Electrons at fillings 2/11, 1/3 and 1/2 of graphene's N = 1 Landau level, with Yukawa repulsion

Spin-polarized electrons on the infinite plane are confined to graphene's N = 1 Landau level, with ν particles per flux quantum. Lengths are in magnetic lengths ℓ, and energies in e²/ℓ. The pair potential is v(r) = exp(−0.15r)/r, with transform v̂(k) = 2π/√(k² + 0.0225). The level's form factor is F = 1 − (1/4)x, with x = k². We bound ε, the least interaction energy per particle less the uniform mean field, in this projected model.

Bounds are rounded outwards: lower ones and their terms down, and upper ones (the trial states' energies) up. Gaps and percentages come from the printed numbers.

The guiding centres Rⱼ have a structure factor s = ⟨|Σⱼ exp(ik·Rⱼ)|²⟩/N ≥ 0, averaged over angles and without the mean density's peak. Write x = k² and [f] = ∫s f exp(−x/2) dx. A particle has on average aₘ = 2ν − 2(−1)ᵐ + [Lₘ] ≥ 0 partners of relative angular momentum m, with Laguerre's Lₘ(x). The statistics make aₘ = 0 for even m. With U = (1 − (1/4)x)² v̂/(4π), ε = ε₀ + [U]/2, where ε₀ = −½∫U exp(−x/2) dx = −0.36494, rounded down. Since s ≥ 0, any W ≤ U has [W] ≤ [U]. A certificate is a W whose moment the constraints bound from below. Interval arithmetic proves each inequality for all x > 0.

Those are the pair constraints. For three-fermion operators O, ⟨O†O + OO†⟩ ≥ 0 gives matrix conditions on the same unknowns. T2 is for a pair with odd m and a hole with angular momentum j about it, up to some m + j. Its diagonal is aₘ/4 + [ψ] ≥ 1, where ψ = 2(i!/(i + l)!) xˡ Lᵢ⁽ˡ⁾(x)² exp(−x/2), i = min(m, j) and l = |m − j|. T1 is for three particles, up to some total angular momentum, and starts with 3a₁ + a₃ ≥ 16 − 16/(3ν).

ν = 2/11. Use T2 for m = 3 and j = 5, with ψ = (1/10)x²(10 − 10x + (5/2)x² − (1/6)x³)² exp(−x/2).
W = 0.287L₀ + 0.139L₁ + 0.059L₂ + 0.01325L₃ + 0.005ψ = 0.49825 − 0.29675x + 0.09875x²/2 − 0.01325x³/6 + 0.005ψ ≤ U

x | 0.5 | 1 | 1.7 | 4 | 7.4 | 10 | 14.1
U | 0.5296 | 0.2781 | 0.1260 | 0 | 0.1326 | 0.3554 | 0.8483
W | 0.3650 | 0.2503 | 0.1258 | −0.0396 | 0.1307 | 0.2749 | 0.8226

So [W] = 0.3925 − 0.9965ν + 0.139a₁ + 0.012a₃ + 0.005(a₃/4 + [ψ] − 1), and ε ≥ −0.36494 + 0.10565 = −0.25929.

ν = 1/3. Use T2 for m = 1 and j = 2, with ψ = x(2 − x)² exp(−x/2). The optimum with pair constraints alone violates it, with a₁/4 + [ψ] = 0.851.
W = 0.2289L₀ + 0.10445L₁ + 0.0368L₂ + 0.0034L₃ + 0.0174ψ = 0.37355 − 0.18825x + 0.047x²/2 − 0.0034x³/6 + 0.0174ψ ≤ U

x | 0.5 | 1 | 2.4 | 4 | 5.9 | 12.8
U | 0.5296 | 0.2781 | 0.0514 | 0 | 0.0464 | 0.6758
W | 0.3005 | 0.2188 | 0.0513 | −0.0020 | 0.0463 | 0.6690

So [W] = 0.3331 − 0.7471ν + 0.1001a₁ + 0.0034a₃ + 0.0174(a₁/4 + [ψ] − 1), and ε ≥ −0.36494 + 0.04203 = −0.32291.

ν = 1/2. Use T2 for m = 1 and j = 4, with ψ = (1/12)x³(4 − x)² exp(−x/2). The optimum with pair constraints alone violates it, with a₁/4 + [ψ] = 0.577.
W = 0.3282L₀ + 0.1919L₁ + 0.0788L₂ + 0.0602L₃ + 0.0209L₄ − 0.0024L₆ + 0.0452ψ = 0.6776 − 0.5993x + 0.3488x²/2 − 0.0958x³/6 − 0.0151x⁴/24 + 0.0144x⁵/120 − 0.0024x⁶/720 + 0.0452ψ ≤ U

x | 0.5 | 1 | 2.4 | 5 | 7 | 10 | 18.9
U | 0.5296 | 0.2781 | 0.0514 | 0.0139 | 0.1061 | 0.3554 | 1.595
W | 0.4240 | 0.2568 | 0.0513 | 0.0136 | 0.0167 | −0.5534 | 1.479

So [W] ≥ 0.03546 + 0.0452(a₁/4 + [ψ] − 1) + 0.0602(3a₁ + a₃ − 16/3), and ε ≥ −0.36494 + 0.01773 = −0.34721.

Upper bounds come from Hartree–Fock states. Uniform occupation gives νε₀, and each density wave adds its direct energy less its exchange. Laughlin's 1/p state has aₘ = 0 for m < p, so its energy is at most the largest that the constraints then allow. One crystal that converged poorly is left out.

State | ν = 2/11 | ν = 1/3 | ν = 1/2
uniform occupation | −0.0663 | −0.1216 | −0.1824
stripes | −0.1942 (period 5.1) | −0.2528 (period 4.3) | −0.2873 (period 4.1)
triangular Wigner crystal | −0.2322 | −0.2821 | −0.2973
triangular crystal of 2-particle bubbles | −0.1309 | −0.2375 | −0.2882
Laughlin fluid | 0.0077 (1/5 with quasiholes) | −0.1201 (1/3) | –
triangular crystal of 3-particle bubbles | – | – | −0.2704
domains of Laughlin's 1/3 and 2/3 | – | – | −0.0165

Optimized lower bounds follow, first from the pair constraints up to a given m, and last with one group of them left out.

Constraints | ν = 2/11 | ν = 1/3 | ν = 1/2 | Time
s ≥ 0 alone | −0.3650 | −0.3650 | −0.3650 | –
m ≤ 1 | −0.3256 | −0.3530 | −0.3650 | 0.03 s
m ≤ 3 | −0.2593 | −0.3254 | −0.3650 | 0.03 s
m ≤ 5 | −0.2483 | −0.3254 | −0.3650 | 0.03 s
m ≤ 7 | −0.2459 | −0.3254 | −0.3606 | 0.04 s
m ≤ 11 | −0.2456 | −0.3240 | −0.3603 | 0.07 s
m ≤ 15 | −0.2456 | −0.3234 | −0.3603 | 0.08 s
m ≤ 19 | −0.2455 | −0.3233 | −0.3603 | 0.09 s
pairs and T1 to 15 | −0.2455 | −0.3233 | −0.3416 | 0.2 s
pairs and T2 to 4 | −0.2455 | −0.3215 | −0.3586 | 0.1 s
pairs and T2 to 10 | −0.2453 | −0.3144 | −0.3365 | 0.3 s
pairs and T1 to 15 and T2 to 16 | −0.2449 | −0.3127 | −0.3351 | 1.2 s
m ≤ 19 without the statistics' zeros | −0.2456 | −0.3249 | −0.3631 | –
m ≤ 19 without aₘ ≥ 0 | −0.3577 | −0.3591 | −0.3605 | –

With gaps relative to the best trial state's gain over uniform occupation:
At ν = 2/11, −0.2449 ≤ ε ≤ −0.2322 (7.7%); T1 and T2 close 4.5% of the gap that pairs leave.
At ν = 1/3, −0.3127 ≤ ε ≤ −0.2821 (19%); T1 and T2 close 26% of the gap that pairs leave.
At ν = 1/2, −0.3351 ≤ ε ≤ −0.2973 (33%); T1 and T2 close 40% of the gap that pairs leave.

The first amplitudes at the relaxations' optima are uncertified, and 0 means under 0.0005.

m | 1 | 3 | 5 | 7
pseudopotential Vₘ | 0.369 | 0.180 | 0.118 | 0.0877
ν = 2/11: aₘ with pair constraints | 0 | 0 | 0 | 0
with T1 and T2 | 0 | 0 | 0 | 0.58
in the best trial state | 0.01 | 0.09 | 0.46 | 1.09
ν = 1/3: aₘ with pair constraints | 0 | 0.38 | 4.96 | 0.89
with T1 and T2 | 0 | 1.48 | 2.36 | 1.27
in the best trial state | 0.28 | 1.40 | 2.08 | 1.52
ν = 1/2: aₘ with pair constraints | 0.17 | 4.62 | 1.64 | 0
with T1 and T2 | 0.71 | 3.20 | 2.04 | 1.27
in the best trial state | 1.17 | 2.58 | 1.99 | 1.50